Classical spins with off-diagonal and single-ion terms on the square-octagon lattice, with J₁, J₂, Γ₂ and A

The infinite square-octagon lattice consists of the integer points (x, y) with exactly one coordinate divisible by 3, with metric R² = x² + y². Each site has a classical unit vector S in three dimensions, and each pair of class 1 has the energy J₁ S·S′ and each pair of class 2 has the energy J₂ S·S′ − Γ₂ n_αn_β(S_αS′_β + S_βS′_α). For the separation (x, y) from S to S′, n is the shortest integer vector along (x, y, 0), and α, β are the axes on which n is not zero. Each site adds A S_z².

class | R² | example | pairs per site
1 | 1 | (1,0) to (2,0) | 1/2
2 | 2 | (1,0) to (0,1) | 1

Bound the ground-state energy per site, E₀, for (J₁, J₂, Γ₂, A) = (1, −3, 3, 3), (−2, −1, −3, 2), (6, −2, −3, 1) and (4, −1, 2, −3).

Lower bounds given as decimals are rounded down. Gaps come from the printed bounds.

The Luttinger–Tisza method relaxes |S| = 1 on every site to ⟨|S|²⟩ = 1 on average. The energy is then a quadratic form in Fourier modes, so E₀ ≥ min λ(k), where λ is the lowest eigenvalue of Λ = ½ Σ M e^(ik·r), summed over the separations r from one sublattice to another, with M the matrix of a bond S·MS′ (and twice the single-ion matrix at r = 0). Here k·r = ux + vy, and the sublattices are those of (0,1), (1,0), (0,2) and (2,0). The nonzero upper entries are
Λ(1x,2x) = Λ(1y,2y) = Λ(1z,2z) = (1/2)J₂ e^(i(u−v))
Λ(1x,2y) = Λ(1y,2x) = (1/2)Γ₂ e^(i(u−v))
Λ(1x,3x) = Λ(1y,3y) = Λ(1z,3z) = (1/2)J₁ e^(iv)
Λ(1x,4x) = Λ(1y,4y) = Λ(1z,4z) = Λ(2x,3x) = Λ(2y,3y) = Λ(2z,3z) = (1/2)J₂ e^(i(−u−v))
Λ(1x,4y) = Λ(1y,4x) = Λ(2x,3y) = Λ(2y,3x) = −(1/2)Γ₂ e^(i(−u−v))
Λ(1z,1z) = Λ(2z,2z) = Λ(3z,3z) = Λ(4z,4z) = A
Λ(2x,4x) = Λ(2y,4y) = Λ(2z,4z) = (1/2)J₁ e^(iu)
Λ(3x,4x) = Λ(3y,4y) = Λ(3z,4z) = (1/2)J₂ e^(i(−u+v))
Λ(3x,4y) = Λ(3y,4x) = (1/2)Γ₂ e^(i(−u+v))

Symmetric points of the zone, with some exact eigenvalues, are:
k₁ = (0°, 0°): (−J₁ − 2Γ₂)/2 (×2), (J₁ − 2J₂)/2 (×2), (2Γ₂ − J₁)/2 (×2), (J₁ − 2J₂ + 2A)/2, (2A − J₁)/2 (×2), (J₁ + 2J₂)/2 (×2), (J₁ + 2J₂ + 2A)/2
k₂ = (60°, 0°): (2A − J₁)/2, (J₁ + 2A)/2, and ten more
k₃ = (60°, 60°): (−J₁ − 2J₂)/2 (×2), (J₁ − 2Γ₂)/2 (×2), (2A − J₁ − 2J₂)/2, (2J₂ − J₁)/2 (×2), (J₁ + 2Γ₂)/2 (×2), (J₁ + 2A)/2 (×2), (2J₂ + 2A − J₁)/2

For (1, −3, 3, 3), the largest singular value of M is 1 in class 1 and 6 in class 2, and the single-ion term is at least 0, so term by term E₀ ≥ −(1/2)·1 − 6 = −13/2.
In floating point, λ = −7/2, −3.0414, −7/2 at the symmetric points. The least found is −7/2, at k₁ and k₃. A grid of N steps along each reciprocal period misses at most B(2π/N)²/8, where B sums bounds on Λ's second derivatives in those phases. With B = 13/9, the grids N = 8, 64, 2048 (refined only where needed, in interval arithmetic) each have the least λ = −7/2, and so prove E₀ ≥ −3.62, −3.5018, −3.5001, in 20 s.
Coplanar spins with periods (3,0), (0,3), pointing along [−1,0,0] at (1,0); [0,1,0] at (0,1); [1,0,0] at (2,0); [0,−1,0] at (0,2), have energies per site, coupling by coupling, of (−1/2, 0, −3, 0) and E = −7/2. So −3.5001 ≤ E₀ ≤ −7/2. Relative to the size of the upper bound, the gaps were 86% (terms) and 0.0029% (Luttinger–Tisza, all from the grid and rounding).

For (−2, −1, −3, 2), the largest singular value of M is 2 in class 1 and 4 in class 2, and the single-ion term is at least 0, so term by term E₀ ≥ −(1/2)·2 − 4 = −5.
Here λ = −2, −3.1623, −4 at the symmetric points. The least found is −4, at k₃. With B = 10/9, the grids N = 8, 64, 8192 each have the least λ = −4, and so prove E₀ ≥ −4.086, −4.0014, −4.0001.
Coplanar spins with periods (3,3), (3,−3), pointing along [−1,0,0] at (1,0), (2,0); [0,−1,0] at (0,1), (0,2); [0,1,0] at (0,−1), (3,1); [1,0,0] at (−1,0), (4,0), have energies (−1, 0, −3, 0) and E = −4. So −4.0001 ≤ E₀ ≤ −4. The gaps were 25% (terms) and 0.0025% (Luttinger–Tisza, all from the grid and rounding).

For (6, −2, −3, 1), the largest singular value of M is 6 in class 1 and 5 in class 2, and the single-ion term is at least 0, so term by term E₀ ≥ −(1/2)·6 − 5 = −8.
Here λ = −6, −4.2426, −5 at the symmetric points. The least found is −6, at k₁. With B = 16/9, the grids N = 8, 64, 8192 each have the least λ = −6, and so prove E₀ ≥ −6.14, −6.0022, −6.0001, in 0.2 s.
Coplanar spins with periods (3,0), (0,3), pointing along [0,−1,0] at (1,0); [−1,0,0] at (0,1); [0,1,0] at (2,0); [1,0,0] at (0,2), have energies (−3, 0, −3, 0) and E = −6. So −6.0001 ≤ E₀ ≤ −6. The gaps were 33% (terms) and 0.0017% (Luttinger–Tisza, all from the grid and rounding).

For (4, −1, 2, −3), the largest singular value of M is 4 in class 1 and 3 in class 2, and the single-ion term is at least −3, so term by term E₀ ≥ −(1/2)·4 − 3 − 3 = −8.
Here λ = −5, −5.2361, −6 at the symmetric points. The least found is −6, at k₃. With B = 10/9, the grids N = 8, 64, 8192 each have the least λ = −6, and so prove E₀ ≥ −6.086, −6.0014, −6.0001, in 0.1 s.
Collinear spins with periods (3,3), (3,−3), pointing along [0,0,−1] at (1,0), (0,1), (0,−1), (−1,0); [0,0,1] at (2,0), (0,2), (4,0), (3,1), have energies (−2, −1, 0, −3) and E = −6. So −6.0001 ≤ E₀ ≤ −6. The gaps were 33% (terms) and 0.0017% (Luttinger–Tisza, all from the grid and rounding).